Cluster expansion of a lattice gas on the Shastry–Sutherland lattice: how to share the energy among clusters

The infinite Shastry–Sutherland lattice has sites (1,−2), (−2,−1), (2,1), (−1,2), repeated with periods (6,0) and (0,6), with metric R² = x² + y². Each site has an occupation n = 0 or 1, and H = Σ V nᵢnⱼ + Σ W nᵢnⱼnₖ + Σ Y nᵢnⱼnₖnₗ − Σ μ nᵢ, counting each pair once, with couplings labelled by symmetry class. W₁ acts on every image of the triangle (2,1), (−1,2), (1,4) (1 per site). W₂ acts on every image of the right triangle (1,−2), (2,1), (−1,2) (2 per site). W₃ acts on every image of the triangle (4,−1), (2,1), (−1,2) (2 per site). Y acts on every image of the square (1,−2), (−2,−1), (2,1), (−1,2) (1/2 per site).

class | R² | example | pairs per site
1 | 8 | (4,−1) to (2,1) | 1/2
2 | 10 | (2,1) to (−1,2) | 2
5 | 34 | (1,−2) to (−4,1) | 2

Bound the ground-state energy per site, E₀, for (V₁, V₂, V₅, W₁, W₂, W₃, Y, μ) = (10, 5, −1, −4, 3, 2, 3, 4), (3, 2, −1, 1, −1, 1, −1, 2) and (3, 3, 3, 1, −1, 1, 1, 28).

With spatial averages θ = ⟨n⟩, P = ⟨nᵢnⱼ⟩, T = ⟨nᵢnⱼnₖ⟩ and U = ⟨nᵢnⱼnₖnₗ⟩, the energy per site is E = (1/2)V₁P₁ + 2V₂P₂ + 2V₅P₅ + W₁T₁ + 2W₂T₂ + 2W₃T₃ + (1/2)YU − μθ. If a cluster's energy ε averages to E over its symmetry images, then E₀ ≥ min ε. Equal shares divide each coefficient by the number of such terms in the cluster. Optimized shares, from a linear program, move weight between terms that are congruent under the lattice's symmetries. Consistent marginals also allow differences of congruent products that are not in H, which average to zero too. Every bound is checked exactly on all states. The clusters need not be nested, and a site's letter also stands for its value.

sites | cluster | terms in θ, P₁, P₂, P₅, T₁, T₂, T₃, U | states up to symmetry
8 | a (−1,−4), b (1,−2), c (−2,−1), d (4,−1), e (−4,1), f (2,1), g (−1,2), k (1,4) | 8, 4, 8, 8, 4, 4, 8, 1 | 70
9 | a (1,−2), b (−2,−1), c (4,−1), d (2,1), e (−1,2), f (5,2), g (1,4), k (−2,5), l (4,5) | 9, 2, 12, 4, 4, 8, 4, 2 | 288
12 | a (2,−5), b (5,−4), c (1,−2), d (7,−2), e (−2,−1), f (4,−1), g (2,1), k (8,1), l (−1,2), m (5,2), o (1,4), p (4,5) | 12, 3, 16, 8, 4, 16, 8, 4 | 1104

For (10, 5, −1, −4, 3, 2, 3, 4), take particles only where y ≡ 1, 5 mod 9 (12-site cell). Its moments (θ, P₁, P₂, P₅, T₁, T₂, T₃, U) are (1/3, 0, 0, 1/6, 0, 0, 0, 0), so E₀ ≤ −5/3. The table gives a lowest state of each cluster under equal shares, and its lower bounds. Gaps, in brackets, are relative to the ordering energy (a uniformly random configuration’s energy minus this one’s), 67/32 + 5/3 = 361/96. Consistent marginals gain nothing over optimized shares on these clusters.

sites | lowest state | equal | optimized
8 | 10011001 | −3 (35%) | −5/3
9 | 001010001 | −7/3 (18%) | −5/3
12 | 010010110001 | −13/6 (13%) | −5/3

So E₀ = −5/3. On 8 sites equal shares pick 10011001, which, averaged over the cluster's symmetries, gives ⟨b⟩ = 0 but ⟨a⟩ = 1, although these are congruent.

For (3, 2, −1, 1, −1, 1, −1, 2), take particles only where 3x + y ≡ 1, 11 mod 12 (8-site cell). Its moments are (1/2, 0, 1/4, 1/4, 0, 1/4, 0, 1/4), so E₀ ≤ −9/8. Gaps, in brackets, are relative to the ordering energy, −1/32 + 9/8 = 35/32. Consistent marginals gain nothing over optimized shares on these clusters.

sites | lowest state | equal | optimized
8 | 10011001 | −2 (80%) | −9/8
9 | 001010001 | −5/3 (50%) | −9/8
12 | 011010111001 | −37/24 (38%) | −9/8

So E₀ = −9/8.

For (3, 3, 3, 1, −1, 1, 1, 28), take vacancies only where x − y ≡ 1, 11 mod 12 (8-site cell). Its moments are (3/4, 1/2, 1/2, 1/2, 1/4, 1/2, 1/4, 1/2), so E₀ ≤ −57/4. Gaps, in brackets, are relative to the ordering energy, −335/32 + 57/4 = 121/32. Consistent marginals gain nothing over optimized shares on these clusters.

sites | lowest state | equal | optimized
8 | 01111110 | −59/4 (13%) | −57/4
9 | 111101011 | −649/36 (99.9%) | −57/4
12 | 101110110111 | −16 (46%) | −57/4

So E₀ = −57/4. On 8 sites equal shares pick 01111110, which gives ⟨abf⟩ = 1/2 but ⟨abd⟩ = 0.

The linear programs for the two largest clusters took 0.1 s on 9 sites and 0.5 s on 12 sites.